Density-matrix bounds for diborylacetylene (H₂BCCBH₂) as the B1–C1 bond stretches, (6e, 8o)

The model geometry is D2d, with these bond lengths in Å: B1–C1, B2–C2 1.49; C1–C2 1.24; B1–H1, B1–H2, B2–H3, B2–H4 1.20. Angles: B1–C1–C2 180°, C1–C2–B2 180°, H1–B1–C1 120°. Dihedral: H1–B1–B2–H3 90°. From there B1–C1 is set to r = 1.3, 1.49, 1.8, 2.2, 2.5, 3 and 3.7 Å, the pieces moving rigidly. At each point H is the Coulomb Hamiltonian of 6 electrons in the 8 natural orbitals of a ¹A₁ CASSCF/6-31G solution, with 10 inner orbitals (8 a₁, 1 b₁, 1 b₂) kept full. This finite model is defined by its integrals in double precision, and its lower bounds say nothing about the continuum.

Orbitals at 1.49 Å (C2v labels; main atomic weights; outer means beyond the valence shells):
1 (a₁): σ(B1–C1); B1 2p 34%, C1 2p 29%, C1 2s 28%
2 (b₁): π(C1–C2); C2 2p 53%, C1 2p 40%
3 (b₂): π(C1–C2); C1 2p 53%, C2 2p 39%
4 (b₁): π*(C1–C2); C1 2p 57%, C2 2p 37%
5 (b₂): π*(C1–C2); C2 2p 58%, C1 2p 35%
6 (a₁): σ*(B1–C1); B1 2p 33%, B1 2s 25%, C1 2s 24%
7 (b₂): partly outer C1 p
8 (b₁): outer

E(r) is H's lowest singlet eigenvalue, in millihartree (mEh) from −127.317 hartree. The correlation energy will mean its depth below the restricted Hartree–Fock solution of H that is reached from Φ, the closed-shell determinant of these orbitals with most weight in that state. How do the lower bounds hold up along this path, and do MP2 or coupled cluster fall below them?

Energy bounds are rounded outwards (lower ones down, upper ones up), and MP2, CCSD and CCSD(T) energies towards E. The bounds' gaps, and the percentages that follow, come from the printed numbers.

⟨H⟩ is linear in the one- and two-electron density matrices (the moments), so its minimum under conditions that every state obeys is a lower bound, here certified in interval arithmetic. The minimizing moments are called the optimum. With annihilators a, occupations n = a†a and their total N, ⟨B†B⟩ ≥ 0 for any linear combination B of monomials aa (D), a†a† (Q) or a†a (G). For aaa (T1) or a†aa (T2), the three-electron terms cancel in ⟨B†B + BB†⟩ ≥ 0. The moments are spin-invariant, and obey the sum rules ⟨X(N − 6)⟩ = ⟨XS_z⟩ = 0 for X = 1 or a†a.

Full CI gives the trial state Ψ (¹A₁), which is numerically exact, so the gaps below are the lower bounds' own slack.
r | natural occupations | weight of Φ | correlation energy | E ≤
1.3 Å | 1.99 1.93 1.93 0.06 0.06 0.01 0.01 0.01 | 0.93 | 92.7 | −62.886
1.49 Å | 1.98 1.93 1.93 0.07 0.07 0.02 0.01 0.01 | 0.92 | 100 | −102.456
1.8 Å | 1.97 1.92 1.92 0.07 0.07 0.03 0.01 0.01 | 0.91 | 110 | −79.195
2.2 Å | 1.93 1.92 1.92 0.07 0.07 0.06 0.01 0.01 | 0.89 | 122 | −14.776
2.5 Å | 1.92 1.92 1.89 0.11 0.08 0.08 0.01 0.01 | 0.87 | 132 | 29.180
3 Å | 1.91 1.91 1.72 0.27 0.09 0.08 0.01 0.01 | 0.79 | 156 | 81.353
3.7 Å | 1.90 1.90 1.34 0.66 0.10 0.09 0.01 0.00 | 0.60 | 209 | 110.342

Lower bounds, with each gap as a share of the correlation energy:
r | DQ | DQG | DQG+T1 | DQG+T1+T2
1.3 Å | −381 (343%) | −71.31 (9.1%) | −67.75 (5.2%) | −63.399 (0.55%)
1.49 Å | −447 (345%) | −111.56 (9.1%) | −107.55 (5.1%) | −103.051 (0.60%)
1.8 Å | −470 (355%) | −89.47 (9.3%) | −84.63 (4.9%) | −79.916 (0.66%)
2.2 Å | −471 (374%) | −26.62 (9.7%) | −20.56 (4.7%) | −15.658 (0.72%)
2.5 Å | −468 (377%) | 15.99 (10%) | 23.04 (4.7%) | 28.176 (0.76%)
3 Å | −463 (349%) | 66.04 (9.8%) | 74.73 (4.2%) | 80.209 (0.73%)
3.7 Å | −483 (284%) | 93.52 (8.0%) | 103.87 (3.1%) | 109.153 (0.57%)
mean seconds | 0.09 | 0.2 | 0.4 | 2.1

Next is the DQG optimum, uncertified. An eigenvalue is the least value of a condition's mean square over B with coefficients of norm 1 (– if above −10⁻⁵).
r | DQG gap | largest difference from Ψ's occupations | T1 eigenvalue | T2 eigenvalue | gap closed by T1
1.3 Å | 8.424 | 0.011 | −0.0073 | −0.011 | 42%
1.49 Å | 9.104 | 0.010 | −0.0070 | −0.0098 | 44%
1.8 Å | 10.275 | 0.010 | −0.0075 | −0.013 | 47%
2.2 Å | 11.844 | 0.013 | −0.0099 | −0.016 | 51%
2.5 Å | 13.19 | 0.018 | −0.014 | −0.019 | 53%
3 Å | 15.313 | 0.029 | −0.018 | −0.026 | 57%
3.7 Å | 16.822 | 0.051 | −0.023 | −0.037 | 62%

At 1.49 Å, Ψ has the leading weights |22200000⟩ 0.921, |21111000⟩ 0.024, |22002000⟩ 0.017 (digits are occupations of that point's natural orbitals, in order). The DQG optimum violates T2, for example on orbitals 1 [σ(B1–C1)], 2 [π(C1–C2)] and 6 [σ*(B1–C1)]. For B = a†₂↓a₆↑a₁↑ (braces are anticommutators), {B†, B} = n₁↑(1−n₂↓)n₆↑ + (1−n₁↑)n₂↓(1−n₆↑) = n₂↓ − n₁↑n₂↓ + n₁↑n₆↑ − n₂↓n₆↑ has the mean 0.002 in Ψ, but −0.002 in that optimum. Alone, this inequality gives E ≥ −111.40, closing 1.8% of the gap.

That optimum also violates T1, for example on orbitals 2, 3 [π(C1–C2)] and 5 [π*(C1–C2)]. Take B₁ = a₅↓a₃↑a₂↑ and B₂ = a₅↑a₃↑a₂↓.
rounded mean of | Ψ | DQG
{B₁†, B₁} = n₂↑n₃↑n₅↓ + (1−n₂↑)(1−n₃↑)(1−n₅↓) = 1 − n₂↑ − n₃↑ − n₅↓ + n₂↑n₃↑ + n₂↑n₅↓ + n₃↑n₅↓ | 0.0084 | 0.0050
{B₂†, B₂} = n₂↓n₃↑n₅↑ + (1−n₂↓)(1−n₃↑)(1−n₅↑) | 0.0031 | 0.0006
{B₁†, B₂} = [n₃↑ + (1−n₃↑)]a†₂↑a†₅↓a₅↑a₂↓ = a†₂↑a†₅↓a₅↑a₂↓ | 0.0034 | 0.0062
In the last column the cross term's size exceeds the Cauchy–Schwarz limit √(0.0050×0.0006) = 0.0017. For B = B₁ − B₂, ⟨B†B + BB†⟩ = 0.0050 + 0.0006 − 2×0.0062 = −0.0068, against 0.0047 in Ψ. Alone, this 2×2 block gives E ≥ −111.46, closing 1.1% of the gap.

At 3.7 Å, where the DQG gap is largest in mEh, Ψ has the leading weights |22200000⟩ 0.600, |22020000⟩ 0.285, |21111000⟩ 0.020. The DQG optimum violates T1, for example on orbitals 1 [π(C1–C2)], 3 [σ(B1–C1)], 4 [σ*(B1–C1)] and 6 [π*(C1–C2)]. Take B₁ = a₄↓a₄↑a₁↑ and B₂ = a₆↓a₄↑a₃↑.
rounded mean of | Ψ | DQG
{B₁†, B₁} = n₁↑n₄↑n₄↓ + (1−n₁↑)(1−n₄↑)(1−n₄↓) = 1 − n₁↑ − n₄↑ − n₄↓ + n₁↑n₄↑ + n₁↑n₄↓ + n₄↑n₄↓ | 0.323 | 0.320
{B₂†, B₂} = n₃↑n₄↑n₆↓ + (1−n₃↑)(1−n₄↑)(1−n₆↓) | 0.019 | 0.001
{B₁†, B₂} = [n₄↑ + (1−n₄↑)]a†₁↑a†₄↓a₆↓a₃↑ = a†₁↑a†₄↓a₆↓a₃↑ | 0.054 | 0.065
In the last column the cross term's size exceeds the Cauchy–Schwarz limit √(0.320×0.001) = 0.018. For B = B₁ − 4B₂, ⟨B†B + BB†⟩ = 0.320 + 16×0.001 − 8×0.065 = −0.184, against 0.195 in Ψ. Alone, this 2×2 block gives E ≥ 94.13, closing 3.6% of the gap.

That optimum also violates T2, for example on orbitals 1 [π(C1–C2)] and 5, 6 [π*(C1–C2)]. Take B₁ = a†₅↓a₆↑a₁↓ and B₂ = a†₅↑a₆↑a₁↑.
rounded mean of | Ψ | DQG
{B₁†, B₁} = n₁↓(1−n₅↓)n₆↑ + (1−n₁↓)n₅↓(1−n₆↑) = n₅↓ − n₁↓n₅↓ + n₁↓n₆↑ − n₅↓n₆↑ | 0.010 | 0.000
{B₂†, B₂} = n₁↑(1−n₅↑)n₆↑ + (1−n₁↑)n₅↑(1−n₆↑) | 0.010 | −0.001
{B₁†, B₂} = −[n₆↑ + (1−n₆↑)]a†₁↓a†₅↑a₅↓a₁↑ = −a†₁↓a†₅↑a₅↓a₁↑ | −0.004 | −0.008
The last column's −0.001 for B₂ is already impossible, and the cross term makes it worse. For B = B₁ + B₂, ⟨B†B + BB†⟩ = 0.000 − 0.001 − 2×0.008 = −0.017, against 0.012 in Ψ. Alone, this 2×2 block gives E ≥ 93.78, closing 1.5% of the gap.

MP2, CCSD (iterated from the CISD amplitudes) and CCSD(T) are floating-point values for the same H, on the restricted Hartree–Fock solution that Φ relaxes to. A value below a lower bound is marked with the first rung that shows it. A ? means that the printed bounds do not decide. Unmarked values lie above E.
r | HOMO–LUMO gap (hartree) | MP2 | CCSD | CCSD(T)
1.3 Å | 0.60 | −44.4 | −59.6 | −61.97
1.49 Å | 0.62 | −83.7 | −99.1 | −101.56
1.8 Å | 0.65 | −59.2 | −75.8 | −78.31
2.2 Å | 0.61 | 8.8 | −11.3 | −13.89
2.5 Å | 0.49 | 57.3 | 32.8 | 29.98
3 Å | 0.34 | 123.7 | 85.6 | 80.77 ?
3.7 Å | 0.22 | 184.8 | 113.2 | 92.6 < DQG
CCSD(T) is below this H's exact energy at 3.7 Å, by at least 109.153 − 92.6 = 16.553 mEh (7.9% of the correlation energy).

One point's lower bound and another's upper bound enclose E(3.7 Å) − E(1.49 Å), which the trial energies put at 212.798.
conditions | at least | at most | width over that
DQG | 93.52 − (−102.456) = 195.976 | 110.342 − (−111.56) = 221.902 | 12%
DQG+T1 | 103.87 − (−102.456) = 206.326 | 110.342 − (−107.55) = 217.892 | 5.4%
DQG+T1+T2 | 109.153 − (−102.456) = 211.609 | 110.342 − (−103.051) = 213.393 | 0.84%
DQG proves that 1.49 Å is the lowest of these points in this orbital space, whereas DQ cannot rule out 1.3 Å, 1.8 Å, 2.2 Å, 2.5 Å, 3 Å or 3.7 Å.